Cutting an acyclic C₁₃H₁₅ anion into fragments: lower bounds in the Hubbard model

The neutral parent is C₁₃H₁₅, with the SMILES [CH2]C=CC(=C)C=CC=CC=CC=C. Its 13 carbons, numbered in that order, have one π orbital each, and the 12 bonds are 1–2–3–4–5, 6–7–…–13 and 4–6. The Hamiltonian is H = −t Σ hᵢⱼ + U Σ nᵢ↑nᵢ↓, where hᵢⱼ = Σσ (c†ᵢσ cⱼσ + h.c.) hops along a bond. Here t = 1 and U = 3, so energies are in units of t.

We bound E₀, the lowest energy of this finite lattice model with 14 π electrons, using interacting pieces of at most five atoms.

Bounds are rounded outwards (lower ones down, upper ones up). Gaps and percentages come from the printed numbers.

From above, the best determinant found, with Sᶻ = 1, gives −4.932 and a matrix-product state of bond dimension 200 gives E₀ ≤ −6.256, with a hopping energy of −13.3. For a lower bound, put xᵢ = nᵢ − 1 and qᵢ = xᵢ²/2. Since Σxᵢ = 1, the on-site terms equal 3Σqᵢ + 1.5, and any multiple μ(Σxᵢ − 1) can be subtracted. If H is cut into pieces, E₀ is at least the sum of their lowest eigenvalues, each taken over all electron numbers N and spins S (Anderson's bound).

Start with the stars (an atom and its neighbours). A piece that lies inside a larger one is dropped. Each term is shared equally among those of the 10 pieces that contain it. Here μ = 0.6, which leaves a constant of 2.1. Like pieces share a row.

piece | how many | N, S | energy ≥
−h₁₂ − 0.5h₂₃ + 3q₁ + 1.5q₂ + q₃ − 0.6x₁ − 0.3x₂ − 0.2x₃ | 2 | 3, 1/2 | −1.347
−0.5(h₂₃ + h₃₄) + 1.5q₂ + q₃ + q₄ − 0.3x₂ − 0.2(x₃ + x₄) | 2 | 3, 1/2 | −0.864
−0.5(h₃₄ + h₄₆) − h₄₅ + q₃ + q₄ + q₆ + 3q₅ − 0.2(x₃ + x₄ + x₆) − 0.6x₅ | 1 | 4, 1 | −1.617
−0.5(h₄₆ + h₆₇) + q₄ + q₆ + q₇ − 0.2(x₄ + x₆ + x₇) | 5 | 3, 1/2 | −0.911

So E₀ ≥ 2.1 − 2×1.347 − 2×0.864 − 1.617 − 5×0.911 = −8.494. The pieces' ground states disagree: ⟨h₃₄⟩ is 0.79 in {3, 4, 5, 6} but 1.38 in {2, 3, 4} (the trial state has 0.92), and ⟨q₆⟩ is 0.055 in {3, 4, 5, 6} but 0.170 in {4, 6, 7} (the trial state has 0.158). Moving a little of a term to the piece where it contributes the higher energy raises the sum.

The next table tunes the shares, then adds a free-electron piece that spans the whole graph (its minimum is −Σ|one-electron levels|), and then lets overlapping pieces trade terms Sᵢ·Sⱼ, xᵢxⱼ and longer hops that cancel in the sum. Each entry has its own tuned μ.

pieces | how many | atoms in each | equal | tuned | free piece | trades | gap/hopping energy | seconds
bonds | 12 | 2 | −13.19 | −13.11 | −10.06 | −10.06 | 29% | 0.7
stars | 10 | 3–4 | −8.31 | −7.63 | −7.63 | −7.53 | 9.6% | 1.4
connected triples | 12 | 3 | −8.62 | −8.10 | −7.99 | −7.85 | 12% | 1.1
connected sets of four | 12 | 4 | −8.61 | −7.15 | −7.15 | −7.01 | 5.7% | 2.5
bonds with all their neighbours | 9 | 4–5 | −8.27 | −7.06 | −7.06 | −6.94 | 5.1% | 2.7

For the bonds with all their neighbours, the three steps remove 60%, 0% and 6% of the equal shares' gap.

Here is a whole certificate on the bonds with all their neighbours, with the shares from the column “tuned” rounded. Here μ = 0.8, which leaves a constant of 2.3. Four pieces are left with no terms. A piece's slack is its mean in the trial state less its bound.

piece | copies | N, S | energy ≥ | slack
−(h₁₂ + h₂₃) − 0.2h₃₄ + 3(q₁ + q₂) + 2.1q₃ + 0.2q₄ − 0.8(x₁ + x₂) − 0.6x₃ − 0.1x₄ | 1 | 4, 0 | −1.711 | 0.139
−0.8h₃₄ − (h₄₅ + h₄₆) − 0.3h₆₇ + 0.9q₃ + 2.8q₄ + 3q₅ + 2.1q₆ + 0.3q₇ − 0.2(x₃ + x₇) − 0.7x₄ − 0.8x₅ − 0.5x₆ | 1 | 6, 1 | −2.245 | 0.203
−0.7h₆₇ − h₇₈ − 0.5h₈₉ + 0.9q₆ + 2.7q₇ + 2.4q₈ + 0.5q₉ − 0.3(x₆ + x₉) − 0.6x₇ − 0.5x₈ | 1 | 4, 0 | −1.840 | 0.201
−0.5h₈₉ − h₉,₁₀ − 0.6h₁₀,₁₁ + 0.6q₈ + 2.5(q₉ + q₁₀) + 0.7q₁₁ − 0.3(x₈ + x₁₁) − 0.5(x₉ + x₁₀) | 1 | 5, 1/2 | −1.734 | 0.200
−0.4h₁₀,₁₁ − (h₁₁,₁₂ + h₁₂,₁₃) + 0.5q₁₀ + 2.3q₁₁ + 3(q₁₂ + q₁₃) − 0.3x₁₀ − 0.5x₁₁ − 0.8(x₁₂ + x₁₃) | 1 | 5, 1/2 | −1.866 | 0.097

So E₀ ≥ 2.3 − 1.711 − 2.245 − 1.840 − 1.734 − 1.866 = −7.096. The slacks add up to 0.840, which is this certificate's gap, and 24% of that lies in the piece on {3, 4, 5, 6, 7}. The best entry in the table of all the cuts gives −6.94 ≤ E₀ ≤ −6.256.